Anticommutation bounds for the Kitaev–Heisenberg model on a 16-site fragment of the honeycomb lattice

With Pauli matrices X, Y, Z on 16 sites, H is the sum of
YᵢYⱼ + ZᵢZⱼ on i–j = 1–2, 4–5, 6–7, 8–10, 11–14, 12–13
XᵢXⱼ + ZᵢZⱼ on i–j = 3–6, 4–7, 9–11, 10–13, 12–16, 14–15
XᵢXⱼ + YᵢYⱼ on i–j = 2–3, 6–8, 7–9, 10–11
Bound its lowest eigenvalue E₀.

Bounds, including those on the stars' eigenvalues, are rounded outwards (lower ones down, upper ones up). Percentages come from the printed bounds.

The 32 terms alone give E₀ ≥ −32×1 = −32. If strings P anticommute in pairs, (Σ cP)² = Σ c². Split H into such groups, and add up their minima:
  Y₁Y₂ + X₂X₃ ≥ −√2
  Z₁Z₂ + Y₂Y₃ ≥ −√2
  Y₄Y₅ + Z₄Z₇ ≥ −√2
  Z₄Z₅ + X₄X₇ ≥ −√2
  Y₆Y₇ + Z₃Z₆ + X₆X₈ ≥ −√3
  Z₆Z₇ + X₃X₆ + Y₆Y₈ ≥ −√3
  Y₈Y₁₀ + Z₁₀Z₁₃ + X₁₀X₁₁ ≥ −√3
  Z₈Z₁₀ + X₁₀X₁₃ + Y₁₀Y₁₁ ≥ −√3
  Y₁₁Y₁₄ + Z₁₄Z₁₅ ≥ −√2
  Z₁₁Z₁₄ + X₁₄X₁₅ ≥ −√2
  Y₁₂Y₁₃ + Z₁₂Z₁₆ ≥ −√2
  Z₁₂Z₁₃ + X₁₂X₁₆ ≥ −√2
  X₉X₁₁ + Y₇Y₉ ≥ −√2
  Z₉Z₁₁ + X₇X₉ ≥ −√2
So E₀ ≥ −10×√2 − 4×√3 ≥ −21.071.

Or split H into stars, each with half of each of one site's bonds. Their lowest eigenvalues are at least −1 for {1,5,15,16}, −1.367 for {2,3,4,8,9,12,13,14} and −1.708 for {6,7,10,11}, so E₀ ≥ −21.768.

From above, take a stabilizer state with X₄X₇ = Z₄Z₇ = X₉X₁₁ = Z₉Z₁₁ = X₁₀X₁₃ = Z₁₀Z₁₃ = X₁₂X₁₆ = Z₁₂Z₁₆ = X₁₄X₁₅ = Z₁₄Z₁₅ = X₂X₃ = Y₂Y₃ = X₆X₈ = Y₆Y₈ = −1. The other 18 terms average 0, as each anticommutes with one of these (Y₁Y₂ with X₂X₃, Z₁Z₂ with X₂X₃, Y₄Y₅ with X₄X₇, Z₄Z₅ with X₄X₇, Y₆Y₇ with X₄X₇, Z₆Z₇ with X₄X₇, Y₈Y₁₀ with X₁₀X₁₃, Z₈Z₁₀ with X₁₀X₁₃, …). So E₀ ≤ −14×1 = −14.

A Lanczos vector on 65,536 states certifies E₀ ≤ −18.87321. Relative to that upper bound, the groups are 12% off, the stars 15% and the stabilizer state 26%. A moment bound minimizes ⟨H⟩ requiring only ⟨O†O⟩ ≥ 0, for O in the span of 1 and:
  the 48 single Paulis (360 moments after symmetry): no gain over −32
  the 32 terms, knowing only which anticommute (Lovász): E₀ ≥ −20.872, 11% off
  the terms, with their true products (468 moments, 0.1 s): E₀ ≥ −20.872, 11% off
  + all strings on a site or bond (2460 moments, 4 s): E₀ ≥ −19.603, 3.9% off
  + products of touching terms (4437 moments, 23 s): E₀ ≥ −19.246, 2.0% off

Uncertified means of each type of term:
term | Lovász | last relaxation | a ground state
YY on 1–2, 4–5, 6–7, … | −0.646 | −0.580 | −0.559
ZZ on 1–2, 4–5, 6–7, … | −0.647 | −0.636 | −0.645
XX on 3–6, 4–7, 9–11, … | −0.677 | −0.607 | −0.596
ZZ on 3–6, 4–7, 9–11, … | −0.677 | −0.666 | −0.655
XX on 2–3, 6–8, 7–9, … | −0.624 | −0.536 | −0.537
YY on 2–3, 6–8, 7–9, … | −0.624 | −0.543 | −0.500